Barta's bound for the Heisenberg model on a 9-site fragment of the simple cubic lattice

For 9 spins 1/2, H = Σ Sᵢ·Sⱼ over 11 bonds: 1–6, 2–3, 2–5, 3–4, 3–6, 3–8, 4–7, 5–6, 6–7, 6–9, 8–9. Bound the lowest energy E with total Sᶻ = 1/2, and the step from E to the lowest energy with Sᶻ = 3/2.

Bounds are rounded outwards (lower ones down, upper ones up) unless marked “about”. Errors and the step's range come from the printed bounds.

Rotating the sublattice {2,4,6,8} by π about z (Marshall) makes every exchange element −1/2, so E ≥ min Hψ/ψ for any ψ > 0 on the 126 configurations with 4 spins down. By Lieb–Mattis the ground state has spin (5 − 4)/2 = 1/2, so E is its energy. If a counts antiparallel bonds, ψ = 1 has Hψ/ψ = 2.75 − a. As a is at most 11 and averages 11×2×4×5/(9×8) = 55/9, −8.25 ≤ E ≤ −3.361.

Take ψ = tᵃ with t = 1.29. Exchanging an antiparallel bond's spins adds −½t^(the change in a) to the diagonal energy. The worst configuration at each a:
a | configurations | down spins of the worst | Hψ/ψ
11 | 1 | {2,4,6,8} | −2.75 − ½(3t⁻² + 4t⁻⁴ + 3t⁻⁵ + t⁻⁷) ≥ −4.878
10 | 1 | {3,5,7,9} | −2.25 − ½(3t⁻² + 3t⁻³ + 3t⁻⁴ + t⁻⁵) ≥ −4.532
9 | 6 | {4,5,6,8} | −1.75 − ½(t² + 5t⁻² + 3t⁻³) ≥ −4.784
8 | 6 | {3,5,7,8} | −1.25 − ½(t² + 3t⁻¹ + 4t⁻²) ≥ −4.447
7 | 35 | {3,5,6,7} | −0.75 − ½(t³ + t² + 3 + 2t⁻²) ≥ −4.757
6 | 33 | {3,4,5,8} | −0.25 − ½(t³ + 2t² + t + 1 + t⁻²) ≥ −4.433
5 | 28 | {5,6,7,9} | 0.25 − ½(t⁵ + 4t²) ≥ −4.865
4 | 16 | {2,3,4,8} | 0.75 − ½(t⁷ + 3t²) ≥ −4.719
So E ≥ −4.878. Raising t worsens the row a = 5, and lowering it a = 11. Numerically, those values of a hold 2.0% and 24% of the true state's weight.

For comparison, H is the sum of the stars of 2 and 5 bonds around {2,4,6,8}, with the minima −(2 + 2)/4 and −(5 + 2)/4, so E ≥ −3×1 − 1.75 = −4.75.

The eigenvector certifies −4.38016 ≤ E ≤ −4.38015. Barta's and Rayleigh's bounds, each optimized, with parameters counted after symmetry and errors relative to that upper end:
  tᵃ (1 parameter): −4.874 (11%) and −4.127 (5.8%)
  a factor per bond and site (9 parameters): −4.573 (4.4%) and −4.363 (0.39%)
  + pairs at distance 2 (12 parameters): −4.475 (2.2%) and −4.3734 (0.15%)
  + all pairs (12 parameters): −4.475 (2.2%) and −4.3734 (0.15%)
Rayleigh's best t is about 1.409, and at its unrounded value Barta's bound is about −7.7.

With 3 spins down, such functions give [−3.657, −3.5917]. So by them alone the step lies between −3.657 + 4.3734 = 0.7164 and −3.5917 + 4.475 = 0.8833. That sector's eigenvector certifies [−3.60160, −3.60159], and the two eigenvectors narrow the difference to [0.77855, 0.77857].